The saturation field of a spin-½ Heisenberg strip with three sites, two triangles and three pentagons per cell

Each cell n ∈ ℤ has spins aₙ, bₙ and cₙ of length ½ (ħ = 1), and

H = H₀ − h Sᶻ_total, with H₀ = Σₙ [1.5 aₙ·bₙ − aₙ·aₙ₊₁ − bₙ·bₙ₊₁ − aₙ·bₙ₊₁ − bₙ·cₙ − cₙ·aₙ₊₂].

Bracket h_sat, the least h at which the polarized state is a ground state.

Bounds, and their ratios to the one-magnon threshold h₁, are rounded outwards (lower ones down, upper ones up), but values after ≈ are rounded to the nearest. Those ratios and the excesses come from the printed numbers.

The polarized state has ⟨H₀⟩ = 1.5 × 1/4 − 5 × 1/4 = −0.875 per cell. A magnon (one spin lowered by a step) of momentum k costs an eigenvalue of h + T, where the Hermitian matrix T has

T_aa = 1.25 − cos k, T_bb = 1.25 − cos k, T_cc = 1, T_ab = 0.75 − 0.5 e^(ik), T_ac = −0.5 e^(−2ik), T_bc = −0.5.

With u = cos k, det(h + T) = h³ − 2uh² + 3.5h² + u²h − 3.75uh + 2.75h − u³ + 1.75u² − 0.5u − 0.25. This is h²(h + 1.5) at k = 0 and (h + 1)(h² + 4.5h + 3) at k = π. Over all k, the largest root in h occurs at k ≈ 0.369π. Below it a magnon lowers the energy, so h_sat ≥ h₁ ≈ 0.13133.

For each spin let ν = ½ − Sᶻ and β = S⁺. Then, summing the quadratic form over sites, H = const + β†(h + T)β + V, with

V = Σₙ [1.5 ν(aₙ)ν(bₙ) − ν(aₙ)ν(aₙ₊₁) − ν(bₙ)ν(bₙ₊₁) − ν(aₙ)ν(bₙ₊₁) − ν(bₙ)ν(cₙ) − ν(cₙ)ν(aₙ₊₂)].

Magnons attract through ν(aₙ)ν(aₙ₊₁), ν(bₙ)ν(bₙ₊₁), ν(aₙ)ν(bₙ₊₁), ν(bₙ)ν(cₙ) and ν(cₙ)ν(aₙ₊₂), so h₁ might not suffice.

N magnons that change H₀ by E prove h_sat ≥ −E/N. Each row below limits the span from the first magnon to the last, in sites ordered a₁, b₁, c₁, a₂, …, which cramps the larger N.

N | greatest span | states | momentum | mean span | h_sat ≥ | above h₁?
2 | 48 | 144 | 0 | 4.9 | 0.2144 | yes
3 | 24 | 828 | π | 6.8 | 0.2930 | yes
4 | 16 | 1680 | π | 9.7 | 0.3262 | yes
5 | 12 | 1485 | 0 | 9.8 | 0.2471 | yes
6 | 12 | 2376 | 0.3π | 10.4 | 0.2079 | yes

The four magnons favour a₁a₂a₃b₄ (5.5%), a₁b₂b₃b₄ (5.5%) and a₁a₂b₃b₄ (5.4%), with the rest spread over other configurations. A matrix-product state of bond dimension 16 has ⟨H₀⟩ ≤ −1.32471 and ⟨Sᶻ⟩ ≥ 0.49999 per cell, which gives h_sat ≥ (−0.875 + 1.32471)/(1.5 − 0.49999) ≥ 0.4497.

From above, H is the sum of the translates of

K = (3/4) (a₂·b₂ + a₃·b₃) − a₂·a₃ − b₂·b₃ − a₂·b₃ − b₂·c₂ − c₁·a₃ − h[(1/2) (aᶻ₂ + aᶻ₃ + bᶻ₂ + bᶻ₃ + cᶻ₁ + cᶻ₂)],

whose polarized state lies below all its states with 1, 2, 3 and 4 magnons beyond h ≈ 0.516, 0.590, 0.446 and 0.295 respectively (no larger number needs more than the highest of these), so h_sat ≤ 0.590. Longer runs of sites, and added terms that cancel between translates, give these upper bounds:

best cluster tried of each length | equal shares | best terms added | excess over 0.4497 | time
c₁…b₃ | 0.590 | 0.521 | 16% | 0.1 s
b₁…b₃ | 0.743 | 0.491 | 9.2% | 0.1 s
c₁…a₄ | 0.698 | 0.470 | 4.5% | 0.3 s
c₁…b₄ | 0.527 | 0.465 | 3.4% | 1 s
b₁…b₄ | 0.638 | 0.4573 | 1.7% | 7 s

So 0.4497 ≤ h_sat ≤ 0.4573, which is 3.4 to 3.5 times h₁. The lower bound comes from the matrix-product state, and the upper from the row b₁…b₄, by separate certificates that are not printed.